Bounds on the addition energy of a Möbius ladder with 4 rungs in the Hubbard model

The eight sites have one orbital each, and the 12 bonds are 1–2–…–8, 1–5, 1–8, 2–6, 3–7 and 4–8. The Hamiltonian is H = −t Σ hᵢⱼ + U Σ nᵢ↑nᵢ↓, where hᵢⱼ = Σσ (c†ᵢσ cⱼσ + h.c.) hops along a bond. Here t = −1 and U = 3, so energies are in units of |t|.

E(N) is the lowest energy of this finite lattice model with N electrons and any spin. We bound Δ = E(5) + E(3) − 2E(4).

Bounds are rounded outwards (lower ones down, upper ones up). Differences and percentages come from the printed numbers.

The one-electron levels are −2.4142 (twice), −1, 0.4142 (twice), 1 (twice) and 3, so four free electrons close a shell below a gap of 1.4142.

energy | N = 3 | N = 4 | N = 5 | second difference
free electrons | −7.2426 | −9.6568 | −10.6568 | 1.4142
least interaction energy | 0 | 0 | 0 | 0
best determinant found (upper bounds) | −6.518 | −8.156 | −8.406 | 1.388
numerical eigenvector (upper bounds) | −6.734 | −8.587 | −8.927 | 1.513

The numerical eigenvectors have spins 1/2, 0 and 1/2. To prove Δ > 0, lower bounds on E(3) and E(5) must add up to more than 2×(−8.587) = −17.174. For each N we minimize ⟨H⟩ over moments for which ⟨A†B⟩ is a positive semidefinite matrix and ⟨A†(Σnᵢ − N)⟩ = 0, averaging over the 16 permutations of the sites that preserve H, and verify the dual solution in interval arithmetic. For N = 3 and 5 every multiplet has a member with total Sᶻ = ½, so that is fixed too. Operators that lead to an impossible sector are set to annihilate the state. Rung 0 draws A and B from 1, cᵢσ, nᵢ, nᵢ↑nᵢ↓, cᵢ↑cᵢ↓ and the spins Sᵢ, and each later rung adds a family, all together with adjoints, spin-rotated images and i ↔ j.

rung | added | most moments | seconds | E(3) ≥ | E(4) ≥ | E(5) ≥ | Δ ≥ | Δ ≤
0 | – | 43 | 0.2 | −7.243 | −9.657 | −10.657 | −0.726 | 3.653
1 | nᵢ↓cᵢ↑ on the 8 sites | 59 | 0.2 | −6.996 | −8.877 | −9.311 | 0.867 | 2.093
2 | Sᶻᵢcⱼ↑ + S⁻ᵢcⱼ↓ on the 12 bonds | 141 | 0.6 | −6.893 | −8.658 | −9.104 | 1.177 | 1.655
3 | Sᶻᵢcₖ↑ + S⁻ᵢcₖ↓ on the 16 pairs i, k two bonds apart | 329 | 1.7 | −6.831 | −8.615 | −9.021 | 1.322 | 1.569
4 | nᵢcⱼ↑ on the 12 bonds | 495 | 3.7 | −6.781 | −8.609 | −8.995 | 1.398 | 1.557
5 | c†ⱼ↓cᵢ↑cᵢ↓ on the 12 bonds | 704 | 6.1 | −6.756 | −8.600 | −8.967 | 1.451 | 1.539
6 | c†c and cc on all 28 pairs (the D, Q and G conditions) | 833 | 9.8 | −6.735 | −8.595 | −8.955 | 1.484 | 1.529

Rung 1 is the first to prove Δ > 0. By the last, four electrons are favoured over both 3 and 5 for every chemical potential between −8.587 + 6.735 = −1.852 and −8.955 + 8.587 = −0.368. From rung 5 on, the interaction provably widens the free gap of 1.4142. Rung 4 shows that the determinants' 1.388 is too low. The last brackets on the three energies are 0.001, 0.008 and 0.028 wide, which makes that on Δ 0.045 wide, or 3.0% of the trial states' |Δ|.

Rung 6 gives these bounds when it is told less about the sector.

rung 6 with | E(3) ≥ | E(4) ≥ | E(5) ≥ | Δ ≥ | Δ ≤
no condition on Sᶻ | −6.756 | −8.595 | −8.975 | 1.443 | 1.529
only ⟨Σnᵢ⟩ = N | −6.759 | −8.596 | −8.978 | 1.437 | 1.531

These are some of the last rung's uncertified moments, with the symmetry-averaged trial states' in brackets.

moment | N = 3 | N = 4 | N = 5
⟨n₁⟩ | 0.375 (0.375) | 0.500 (0.500) | 0.625 (0.625)
Σ⟨nᵢ↑nᵢ↓⟩ | 0.110 (0.111) | 0.239 (0.245) | 0.402 (0.424)

Around other electron numbers, rung 6 gives:

N | E(N) ≥ | E(N) ≤ | Δ ≥ | trial Δ | Δ ≤
2 | −4.829 | −4.828 | – | – | –
3 | −6.735 | −6.734 | 0.044 | 0.053 | 0.055
4 | −8.595 | −8.587 | 1.484 | 1.513 | 1.529
5 | −8.955 | −8.927 | 0.147 | 0.186 | 0.242
6 | −9.112 | −9.081 | 1.334 | 1.500 | 1.562
7 | −7.873 | −7.735 | −0.039 | 0.218 | 0.494
8 | −6.397 | −6.171 | – | – | –